Entropy of dense polymers with rings on the square lattice

Each edge of the infinite square lattice is empty (0) or carries a bond (1). A vertex has Boltzmann weight 1 with one bond, two bonds in line or two bonds at a right angle; and is otherwise forbidden. Bound κ = lim Z^(1/N), where Z sums these weights on a rectangle of N vertices, with the outgoing edges free. The entropy per vertex is ln κ.

Bounds are rounded outwards (lower ones down, upper ones up), and the gaps between them come from the printed numbers.

Let λₙ and μₙ be the growth factors of Z per row on an open strip and on a cylinder, with rows of n vertices. Building Z column by column instead uses a matrix S that is symmetric, because the weights are mirror symmetric. Rayleigh's principle for S, with half of a strip as trial vector, gives κ^(n−m) ≥ λₙ/λₘ for even m < n, and tr Sⁿ gives κⁿ ≤ μₙ for even n (Calkin–Wilf).

Each growth factor is the top eigenvalue of a transfer matrix T, in which a row stands for the n edges that lead to the next. Rows equivalent under spatial symmetry form one class. Entry (i, j) sums the weights of all rows of class j that can follow one of class i. Rows that are forbidden, or that nothing can follow, are left out.

With no vertices a row is one free edge, so λ₀ = 2.
Strip of 1, on 0, 1: T = [3 3; 3 1], so λ₁ = 2 + √10 ≈ 5.1623.
Strip of 2, on 00, 01, 11: T = [5 8 5; 4 6 2; 5 4 1] has the characteristic factor x³ − 12x² − 24x + 32, so λ₂ ≈ 13.592.
Cylinder of 2, joined both ways round, on 00, 01, 11: T = [3 4 3; 2 3 1; 3 2 1] has the characteristic factor x³ − 7x² − 4x + 8, so μ₂ ≈ 7.3946.
Strip of 3, on 000, 001, 010, 011, 101, 111: T = [8 14 5 14 5 8; 7 7 7 11 1 3; 5 14 1 4 8 4; 7 11 2 5 3 2; 5 2 8 6 0 1; 8 6 4 4 1 1] maps (57, 40, 37, 34, 25, 29) to (2034, 1424, 1334, 1216, 894, 1034), so 1424/40 ≤ λ₃ ≤ 1334/37. Numerically, λ₃ ≈ 35.723.
Cylinder of 3, on 000, 001, 011, 111: T = [4 9 9 4; 3 7 6 2; 3 6 4 1; 4 6 3 1] has the characteristic factor x³ − 16x² − 34x + 40, so μ₃ ≈ 17.785.
Strip of 4, on 0000, 0001, 0010, 0011, 0101, 0110, 0111, 1001, 1011, 1111: T = [13 22 18 24 12 10 22 10 18 13; 11 13 18 14 10 11 17 3 6 5; 9 18 12 15 12 3 9 9 15 6; 12 14 15 15 6 6 9 4 6 3; 6 10 12 6 13 3 7 2 5 2; 10 22 6 12 6 1 4 13 12 4; 11 17 9 9 7 2 5 5 5 2; 10 6 18 8 4 13 10 1 2 2; 9 6 15 6 5 6 5 1 2 1; 13 10 12 6 4 4 4 2 2 1] maps (26, 18, 17, 16, 11, 15, 13, 13, 10, 11) to (2445, 1700, 1629, 1477, 1013, 1416, 1198, 1226, 947, 1031), so 1013/11 ≤ λ₄ ≤ 1629/17. Numerically, λ₄ ≈ 93.926.
Cylinder of 4, on 0000, 0001, 0011, 0101, 0111, 1111: T = [7 20 24 4 20 7; 5 15 14 5 12 3; 6 14 14 2 8 2; 2 10 4 7 6 1; 5 12 8 3 5 1; 7 12 8 2 4 1] maps (38, 25, 23, 13, 17, 18) to (1836, 1210, 1098, 629, 816, 862), so 1098/23 ≤ μ₄ ≤ 1210/25. Numerically, μ₄ ≈ 48.128.
Cylinder of 6, on 000000, 000001, 000011, 000101, 000111, 001001, 001011, 001111, 010101, 010111, 011011, 011111, 111111: T = [18 78 90 42 84 33 120 90 4 42 33 78 18; 13 58 58 38 53 23 82 50 7 34 19 43 8; 15 58 59 26 46 23 68 43 2 18 15 28 5; 7 38 26 41 30 11 46 20 13 32 6 21 3; 14 53 46 30 39 15 46 28 5 18 7 18 3; 11 46 46 22 30 23 68 32 2 14 20 24 4; 10 41 34 23 23 17 48 20 3 13 10 14 2; 15 50 43 20 28 16 40 21 2 10 7 12 2; 2 21 6 39 15 3 18 6 18 24 0 9 1; 7 34 18 32 18 7 26 10 8 14 3 8 1; 11 38 30 12 14 20 40 14 0 6 8 8 1; 13 43 28 21 18 12 28 12 3 8 4 7 1; 18 48 30 18 18 12 24 12 2 6 3 6 1] maps (46, 31, 27, 18, 22, 22, 17, 19, 9, 12, 14, 14, 15) to (15120, 10121, 8951, 5928, 7227, 7362, 5688, 6242, 3014, 4029, 4715, 4721, 4977), so 10121/31 ≤ μ₆ ≤ 4721/14. Numerically, μ₆ ≈ 330.62.

Each eigenvalue lies between a Rayleigh quotient and the largest ratio (Tv)ᵢ/vᵢ of a positive vector (Collatz–Wielandt), and what follows uses those enclosures unrounded, or the exact values. The table skips some odd n, takes the best m, and gives the least gap so far in ln κ over the entropy, Δ ≈ 0.967 per vertex.
n | m | κ ≥ | κ ≤ | gap/Δ | time
1 | 0 | 2.5811 | – | – | <0.01 s
2 | 0 | 2.6069 | 2.7194 | 4.4% | <0.01 s
3 | 2 | 2.6281 | – | 3.5% | <0.01 s
4 | 2 | 2.6287 | 2.6340 | 0.21% | <0.01 s
5 | 4 | 2.6291 | – | 0.19% | <0.01 s
6 | 4 | 2.62917 | 2.62960 | 0.017% | <0.01 s
8 | 6 | 2.629189 | 2.629234 | 0.0018% | <0.01 s
10 | 8 | 2.6291897 | 2.6291950 | 0.00021% | 0.01 s
12 | 10 | 2.62918976 | 2.62919044 | 2.7×10⁻⁵% | 0.03 s
14 | 12 | 2.629189769 | 2.629189859 | 3.5×10⁻⁶% | 0.1 s
16 | 14 | 2.629189769 | 2.629189782 | 5.1×10⁻⁷% | 0.7 s

Parity matters here: λ₂/λ₁ = 2.6330 exceeds κ and μ₃^(1/3) = 2.610 is below κ.

Altogether 0.9666757261 ≤ ln κ ≤ 0.9666757311. With activities exp(∓0.0002/2) for state 1, μ₁₆ gives κ ≤ 2.628986779 and κ ≤ 2.629392802. By convexity, with κ ≥ 2.629189769, its share ρ of the edges obeys 0.386046 ≤ ρ ≤ 0.386099.